Exactly solvable pieces for the SU(3) Heisenberg model on an eight-coordinated cubic net, J = (1, 3/4, 1/2)

SU(3) spins, each with three colours, sit on an infinite eight-coordinated cubic net. Its 3D cell has six sites (A1 to A6), and A2(0,−1,−1) is A2 shifted by (0,−1,−1) cells. Each cell's 24 bonds form three symmetry classes:
class 1, J₁ = 1: A1–A2, A1–A2(0,−1,−1), A3–A4, A3–A4(−1,−1,0), A5–A6, A5–A6(−1,0,−1) (making chains)
class 2, J₂ = 3/4: A1–A3(0,0,−1), A1–A4(−1,0,0), A1–A5(0,0,1), A1–A6, A2–A3, A2–A4(0,1,1), A2–A5(−1,0,0), A2–A6(−1,1,0), A3–A5, A3–A6(−1,−1,0), A4–A5(1,1,1), A4–A6(−1,0,0) (making a connected net)
class 3, J₃ = 1/2: A1–A2(0,0,−1), A1–A2(−1,−1,−1), A3–A4(0,−1,0), A3–A4(−1,−1,−1), A5–A6(0,1,0), A5–A6(0,0,−1) (making chains)
H = Σ J Pᵢⱼ counts each bond once, and Pᵢⱼ swaps two sites' colours. Bound the ground-state energy per site, e.

Decimal bounds are rounded outwards (lower ones down, upper ones up). Gaps and percentages come from the printed numbers.

Let pₖ be the mean of ⟨P⟩ over class k. The classes have 1, 2 and 1 bonds per site, so e = p₁ + (3/2)p₂ + (1/2)p₃. An operator inequality on a small piece, averaged over its symmetry copies, constrains p₁, p₂ and p₃ in any state. Minimizing e under such constraints gives a lower bound. A piece's sites are numbered as listed. The sum C of all swaps within a set equals Σ (column − row) over the boxes of its Young diagram, which has at most three rows, and subsets' diagrams combine by the Littlewood–Richardson rule. Diagrams are given by row lengths, in the order of the C terms.

Single bonds allow −1 ≤ p₁, p₂, p₃ ≤ 1, so e ≥ −3, with the optimum p = (−1, −1, −1).

Stars.
(a) On the four-arm star {A1, A2, A2(0,0,−1), A2(0,−1,−1), A2(−1,−1,−1)}, P₁₂+P₁₃+P₁₄+P₁₅ = C(1…5) − C(2…5) has minimum −2, at [2,2,1] [2,2] (C = −2, 0) and [3,1,1] [3,1] (C = 0, 2), and next −1, at [4,1] [4] (C = 5, 6). Its bonds 1–2, 1–4 (class 1) and 1–3, 1–5 (class 3) give 2p₁ + 2p₃ ≥ −2, which the last optimum's −4 violates.
(b) On the six-arm star {A1, A2, A6, A3(0,0,−1), A4(−1,0,0), A5(0,0,1), A2(0,−1,−1)}, P₁₂+P₁₃+P₁₄+P₁₅+P₁₆+P₁₇ = C(1…7) − C(2…7) has minimum −2, at [3,3,1] [3,3] (C = 1, 3), [4,2,1] [4,2] (C = 3, 5) and [5,1,1] [5,1] (C = 7, 9), and next −1. Its bonds 1–2, 1–7 (class 1) and 1–3, 1–4, 1–5, 1–6 (class 2) give 2p₁ + 4p₂ ≥ −2, which the last optimum's −6 violates.
(c) On the eight-arm star {A1, A2, A6, A2(0,0,−1), A3(0,0,−1), A4(−1,0,0), A5(0,0,1), A2(0,−1,−1), A2(−1,−1,−1)}, P₁₂+P₁₃+P₁₄+P₁₅+P₁₆+P₁₇+P₁₈+P₁₉ = C(1…9) − C(2…9) has minimum −2, at [4,4,1] [4,4] (C = 6, 8), [5,3,1] [5,3] (C = 8, 10), [6,2,1] [6,2] (C = 12, 14) and others, and next −1. Its bonds 1–2, 1–8 (class 1), 1–3, 1–5, 1–6, 1–7 (class 2) and 1–4, 1–9 (class 3) give 2p₁ + 4p₂ + 2p₃ ≥ −2, which the last optimum's −8 violates.
By (a), (b) and (c), e = (1/8)(2p₁ + 2p₃) + (1/4)(2p₁ + 4p₂) + (1/8)(2p₁ + 4p₂ + 2p₃) ≥ −1/4 − 1/2 − 1/4 = −1, now at p = (−1, 0, 0).

Simplices gain nothing, as p = (−1, 0, 0) still satisfies the one inequality kept for these pieces: 2p₂ + p₃ ≥ −3, from equal weights on the triangle {A1, A2(0,0,−1), A3(0,0,−1)}.

Pieces with weighted inner bonds gain nothing, as p = (−1, 0, 0) still satisfies all 27 inequalities kept for these pieces, which aren't listed here.

Trial states give upper bounds.
A group of n sites, antisymmetrized in n colours, has P = −1 inside. Between groups of n and m sites with s colours in common, ⟨P⟩ = s/(nm).
Colour {A1, A2} with 1,2, {A3, A4} with 1,3, {A5, A6} with 2,3, {A1(0,0,1), A2(0,−1,0)} with 1,3, {A2(0,0,1), A1(0,0,2)} with 2,3, {A3(0,0,1), A4(0,0,1)} with 1,2, {A5(0,0,1), A6(0,0,1)} with 1,3, {A3(0,0,2), A4(0,0,2)} with 2,3 and {A5(0,0,2), A6(0,0,2)} with 1,2, and repeat by (1,1,2), (1,0,0) and (0,1,−1). Then p₁ = (8 × (−1) + 10 × 1/4)/18 = −11/36, p₂ = (32 × 1/4 + 4 × 1/2)/36 = 5/18 and p₃ = (−1 + 16 × 1/4 + 1/2)/18 = 7/36, so e ≤ 5/24 < 0.2084.
Colour {A1, A2, A2(0,−1,−1)} with 1,2,3, {A3, A4, A4(−1,−1,0)} with 1,2,3, {A5, A6, A6(−1,0,−1)} with 1,2,3, {A1(0,−1,0), A1(0,0,1), A2(0,−1,0)} with 1,2,3, {A3(0,0,1), A4(0,0,1), A3(1,1,1)} with 1,2,3 and {A5(0,0,1), A6(0,0,1), A5(1,0,2)} with 1,2,3, and repeat by (1,1,2), (1,0,0) and (0,1,−1). Then p₁ = (12 × (−1) + 6 × 1/3)/18 = −5/9, p₂ = 1/3 and p₃ = 1/3, so e ≤ 1/9 < 0.1112.
Random colours have e = 1, and the second state gains 8/9 on that.

Each row keeps the pieces above it, except in the last column. Gaps run from the exact fractions above to the 1/9 of the second state, relative to that gain.
pieces added | inequalities kept for these pieces (the strongest for each left side) | e ≥ | gap | e ≥ from these and single bonds
single bonds | 6 | −3.0000 | 350% | −3.0000
stars | 18 | −1.0000 | 125% | −1.0000
simplices | 1 | −1.0000 | 125% | −3.0000
pieces with weighted inner bonds | 27 | −1.0000 | 125% | −3.0000
Of the inequalities kept in all rows together, 42 aren't printed above, as no bound in the table needs them.

So −1.0000 ≤ e ≤ 0.1112. The second state leaves slack 14/9 in (a), 20/9 in (b) and 26/9 in (c). Multiplied by 1/8, 1/4 and 1/8, that is 17.5%, 50.0% and 32.5% of the gap of 10/9. With e ≤ 1/9, single bonds and the lettered inequalities force p₂ ≤ 0.741.

With unweighted pieces alone, the bound depends on the number of colours as follows:
colours | inequalities that decide | e ≥
2 | 2p₁ + 2p₃ ≥ −1 (four-arm star); 2p₁ + 4p₂ ≥ −1 (six-arm star); 2p₁ + 4p₂ + 2p₃ ≥ −1 (eight-arm star) | −1/2
3 | 2p₁ + 2p₃ ≥ −2 (four-arm star); 2p₁ + 4p₂ ≥ −2 (six-arm star); 2p₁ + 4p₂ + 2p₃ ≥ −2 (eight-arm star) | −1
4 | p₁ ≥ −1 (bond); 2p₁ + 4p₂ ≥ −3 (six-arm star); 2p₁ + 4p₂ + 2p₃ ≥ −3 (eight-arm star) | −11/8
5 | p₁ ≥ −1 (bond); 2p₁ + 4p₂ ≥ −4 (six-arm star); 2p₁ + 4p₂ + 2p₃ ≥ −4 (eight-arm star) | −7/4
6 | p₁ ≥ −1 (bond); 2p₁ + 4p₂ ≥ −5 (six-arm star); 2p₁ + 4p₂ + 2p₃ ≥ −5 (eight-arm star) | −17/8
8 | p₁ ≥ −1 (bond); p₂ ≥ −1 (bond); 2p₁ + 4p₂ + 2p₃ ≥ −7 (eight-arm star) | −11/4